An organic radical with 12 nuclei, in a field

An electron spin 1/2 has H = 100 Sᶻ + Σ A S·I (model values, MHz) with 1 × ³¹P (I = 1/2, A = 24), 9 × ¹H (I = 1/2, A = 20) and 2 × ¹H (I = 1/2, A = 10). Bound the lowest energy E at M = Sᶻ + Σ Iᶻ = −5/2, −1/2 and 7/2.

Bounds are rounded outwards (lower ones down, upper ones up), and the pieces' minima and the coefficients in Hψ/ψ are rounded down. Gains and percentages come from the printed bounds.

A star of bonds has no sign problem, so by Perron–Frobenius each group's total spin K is maximal in the lowest state, K = (1/2, 9/2, 1). Give each a piece A S·K + βSᶻ − μm, with m = Sᶻ + Kᶻ. These sum to H − μM if Σβ = 100 + 2μ, and then E ≥ μM + the sum of their minima. Their lower Breit–Rabi levels are −A/4 − μm − ½√(A²(K+½)² + 2Aβm + β²), or AK/2 ± β/2 − μm in the stretched states m = ±(K+½). With μ = 0, β = (45, 33, 22) gives E ≥ −31.500 − 68.971 − 17.740 = −118.211 at every M.

Barta's bound is E ≥ min Hψ/ψ for any ψ > 0, with the off-diagonal elements made negative. View a group as 2K qubits with n up, and take ψ = Π zⁿ. To the diagonal energy, flip-flops add −Σ|A|z(2K − n)/2 with the electron up, and −Σ|A|n/(2z) with it down.

M = −5/2. The basis state Sᶻ = −1/2, Kᶻ = (1/2, −3/2, −1) gives E ≤ −(100 + 24×1/2 − 20×3/2 − 10×1)/2 = −36. With μ = −8 the minima are:
  A = 24, β = 5, at m = 0: −6 − ½√(24² + 5²) ≥ −18.258
  A = 20, β = 71, at m = −3: −5 − 24 − ½√(100² − 8520 + 71²) ≥ −69.377
  A = 10, β = 8, at m = −1/2: −2.5 − 4 − ½√(15² − 80 + 8²) ≥ −13.729
So E ≥ −18.258 − 69.377 − 13.729 + 20 = −81.364. With z = (1.4, 0.93, 1), Hψ/ψ is at least:
  electron up, Σn = 3: −116.5 + 28.8n₁ + 19.3n₂ + 10n₃, least at (0, 1, 2): −77.2
  electron down, Σn = 4: 6 − 20.572n₁ − 20.753n₂ − 10n₃, least at (0, 4, 0): −77.012
So E ≥ −77.2 by Barta. Diagonalizing 12 states certifies [−68.246, −68.245], with ⟨Kᶻ⟩ ≈ (−0.07, −1.39, −0.81).

M = −1/2. The basis state Sᶻ = −1/2, Kᶻ = (1/2, 1/2, −1) gives E ≤ −(100 + 24×1/2 + 20×1/2 − 10×1)/2 = −56. With μ = −5.6 the minima are:
  A = 24, β = 13, at m = 0: −6 − ½√(24² + 13²) ≥ −19.648
  A = 20, β = 63, at m = −1: −5 − 5.6 − ½√(100² − 2520 + 63²) ≥ −64.100
  A = 10, β = 12.8, at m = −1/2: −2.5 − 2.8 − ½√(15² − 128 + 12.8²) ≥ −13.376
So E ≥ −19.648 − 64.100 − 13.376 + 2.8 = −94.324. With z = (1.9, 1.7, 1), Hψ/ψ is at least:
  electron up, Σn = 5: −191.8 + 34.8n₁ + 27n₂ + 10n₃, least at (0, 3, 2): −90.8
  electron down, Σn = 6: 6 − 18.316n₁ − 15.883n₂ − 10n₃, least at (1, 5, 0): −91.731
So E ≥ −91.731 by Barta. Diagonalizing 12 states certifies [−81.889, −81.888], with ⟨Kᶻ⟩ ≈ (0.12, 0.36, −0.67).

M = 7/2. The basis state Sᶻ = −1/2, Kᶻ = (1/2, 9/2, −1) gives E ≤ −(100 + 24×1/2 + 20×9/2 − 10×1)/2 = −96. With μ = −3.7 the minima are:
  A = 24, β = 28, at m = 0: −6 − ½√(24² + 28²) ≥ −24.440
  A = 20, β = 48.6, at m = 3: −5 + 11.1 − ½√(100² + 5832 + 48.6²) ≥ −61.343
  A = 10, β = 16, at m = 1/2: −2.5 + 1.85 − ½√(15² + 160 + 16²) ≥ −13.309
So E ≥ −24.440 − 61.343 − 13.309 − 12.95 = −112.042. With z = (5.07, 6.29, 1), Hψ/ψ is at least:
  electron up, Σn = 9: −642.94 + 72.84n₁ + 72.9n₂ + 10n₃, least at (1, 6, 2): −112.7
  electron down, Σn = 10: 6 − 14.367n₁ − 11.59n₂ − 10n₃, least at (1, 9, 0): −112.677
So E ≥ −112.7 by Barta. Diagonalizing 11 states certifies [−103.093, −103.092], with ⟨Kᶻ⟩ ≈ (0.43, 3.68, −0.16).

Each bound's distance from the upper end of E's enclosure, relative to that end's gain below the basis state. The last two bounds optimize a log ψ that is quadratic in the n's:
M | gain | pieces | Barta | quadratic, lower | quadratic, upper
−5/2 | 32.245 | 41% | 28% | −68.270 (0.078%) | −68.245 (<0.01%)
−1/2 | 25.888 | 48% | 38% | −81.975 (0.34%) | −81.887 (<0.01%)
7/2 | 7.092 | 126% | 135% | −104.01 (13%) | −103.068 (0.34%)